The transverse-field Ising model on a strip of 9 edge-sharing triangles, at Γ = 3

With Pauli matrices on 11 sites, H = C − Γ Σ Xᵢ and C = Σ J ZᵢZⱼ over 19 bonds:
J = 2 on 2–3, 4–5, 7–8, 9–10
J = 1 on 1–3, 3–4, 4–6, 5–7, 6–8, 8–9, 9–11
J = −1 on 1–2, 2–4, 3–5, 5–6, 6–7, 7–9, 8–10, 10–11
Bound the lowest energy E₀.

Bounds are rounded outwards (lower ones down, upper ones up), and the values g(b) are rounded down before they are summed. Errors come from the printed bounds.

C is least, −21, in 2 configurations, such as {3,5,6,7,9} down, which frustrates 5–7. So −21 − 11×3 = −54 ≤ E₀ ≤ −33, the energy with every X = 1. Give each site half of its bonds' energy, of size at most ½Σ|J|. Xᵢ anticommutes with that, so E₀ ≥ −2×√(3² + 1²) − 3×√(3² + 2²) − 6×√(3² + 2.5²) ≥ −40.572.

No off-diagonal element is positive, so E₀ ≥ min Hψ/ψ over configurations, for any ψ > 0 (Barta). Take ψ = r^(C/2) with r = 0.842. If flipping site i raises C by 2bᵢ, then Hψ/ψ = Σ g(bᵢ) with g(b) = −b/2 − 3×0.842ᵇ, which is at least −3.77 at b = 5, −3.508 at 4, −3.291 at 3, −3.127 at 2, −3.026 at 1, −3 at 0, −3.063 at −1, −3.232 at −2, −3.526 at −3, −3.969 at −4, −4.589 at −5. The worst configuration at each value of C:
C | configurations | down spins of the worst | Hψ/ψ
−21 | 2 | {3,5,6,7,9} | 4g(5) + 3g(4) + 2g(3) + 2g(2) ≥ −38.44
−19 | 4 | {1,2,4,7,9} | 4g(5) + 2g(4) + 2g(3) + 2g(2) + g(0) ≥ −37.932
−17 | 4 | {1,3,5,6,7,9} | 3g(5) + 2g(4) + 3g(3) + 2g(2) + g(−2) ≥ −37.685
−15 | 16 | {3,5,6,9} | 3g(5) + 2g(4) + g(3) + 3g(2) + g(1) + g(−3) ≥ −37.55
−13 | 28 | {2,3,5,6,7,9} | 2g(5) + 2g(4) + 3g(3) + g(2) + g(1) + g(0) + g(−4) ≥ −37.551
−11 | 52 | {3,5,6,7} | 2g(5) + 2g(4) + 2g(3) + g(2) + g(1) + 2g(0) + g(−5) ≥ −37.88
−9 | 82 | {1,2,4,7} | 3g(5) + g(4) + g(2) + 2g(1) + 3g(0) + g(−5) ≥ −37.586
−7 | 104 | {2,3,6,7,9} | 3g(5) + g(4) + 2g(2) + g(0) + 2g(−1) + g(−3) + g(−4) ≥ −37.693
−5 | 170 | {3,6,9} | 2g(4) + 2g(3) + 2g(2) + 2g(1) + g(0) + 2g(−5) ≥ −38.082
−3 | 220 | {3,5,7} | g(5) + g(4) + g(3) + g(2) + 2g(1) + 2g(0) + g(−1) + g(−4) + g(−5) ≥ −37.369
−1 | 264 | {1,4,5,7,9} | g(5) + g(4) + g(3) + g(2) + g(1) + g(0) + 2g(−1) + g(−2) + g(−4) + g(−5) ≥ −37.638
1 | 304 | {1,2,4,5,7} | g(4) + g(3) + g(2) + 2g(1) + 2g(0) + g(−1) + g(−2) + 2g(−5) ≥ −37.451
3 | 264 | {2,3,6,9} | g(4) + g(3) + g(2) + g(1) + 2g(0) + 2g(−1) + g(−4) + 2g(−5) ≥ −38.225
5 | 236 | {1,4,5,7,8,9} | g(3) + 2g(2) + 2g(0) + 2g(−1) + 2g(−3) + g(−4) + g(−5) ≥ −37.281
7 | 194 | {1,4,5,7,8,10} | g(2) + 2g(1) + 2g(0) + 2g(−1) + g(−2) + g(−4) + 2g(−5) ≥ −37.684
9 | 88 | {1,4,5,7} | g(1) + 3g(0) + 3g(−1) + g(−2) + g(−4) + 2g(−5) ≥ −37.594
11 | 16 | {2,3,6,9,10} | 3g(0) + 4g(−1) + 2g(−4) + 2g(−5) ≥ −38.368
So Barta's bound is E₀ ≥ −38.44.

The eigenvector certifies −36.40706 ≤ E₀ ≤ −36.40705. It has mean X ≈ 0.87, and weight ≈ 0.040 on the 2 minima of C. Optimized Barta and Rayleigh bounds, with sizes counted after symmetry, and errors from that upper end relative to the 3.40705 that it gains below −33:
  log ψ ∝ C (1 parameter): −38.415 (59%) and −36.317 (2.6%)
  a weight per bond (10 parameters): −37.706 (38%) and −36.346 (1.8%)
  + ZᵢZⱼ at distance 2 (18 parameters, 0.2 s): −36.962 (16%) and −36.4022 (0.14%)
  + all ZᵢZⱼ (30 parameters): −36.863 (13%) and −36.4029 (0.12%)
  + any function of each bᵢ (42 parameters, 0.7 s): −36.475 (2.0%) and −36.4069 (<0.01%)
Minimizing ⟨H⟩ subject only to ⟨O†O⟩ ≥ 0 needs no enumeration. It gives −36.706 (8.8%; 96 moments) with O spanned by 1 and single Paulis, −36.706 (8.8%; 242 moments) with bond ZZ too and −36.4096 (0.075%; 1772 moments, 3 s) with all bond strings.

The two simple lower bounds at other fields, each retuned, with wC shared out among the sites and the rest bounded by C's minimum:
Γ | w | anticommutation ≥ | r | Barta ≥ | E₀ ≤
0.25 | 0.25 | −22.18 | 0.503 | −21.28 | −21.10
1 | 1 | −25.70 | 0.674 | −23.70 | −22.60
10 | 1 | −112.55 | 0.9499 | −111.55 | −110.83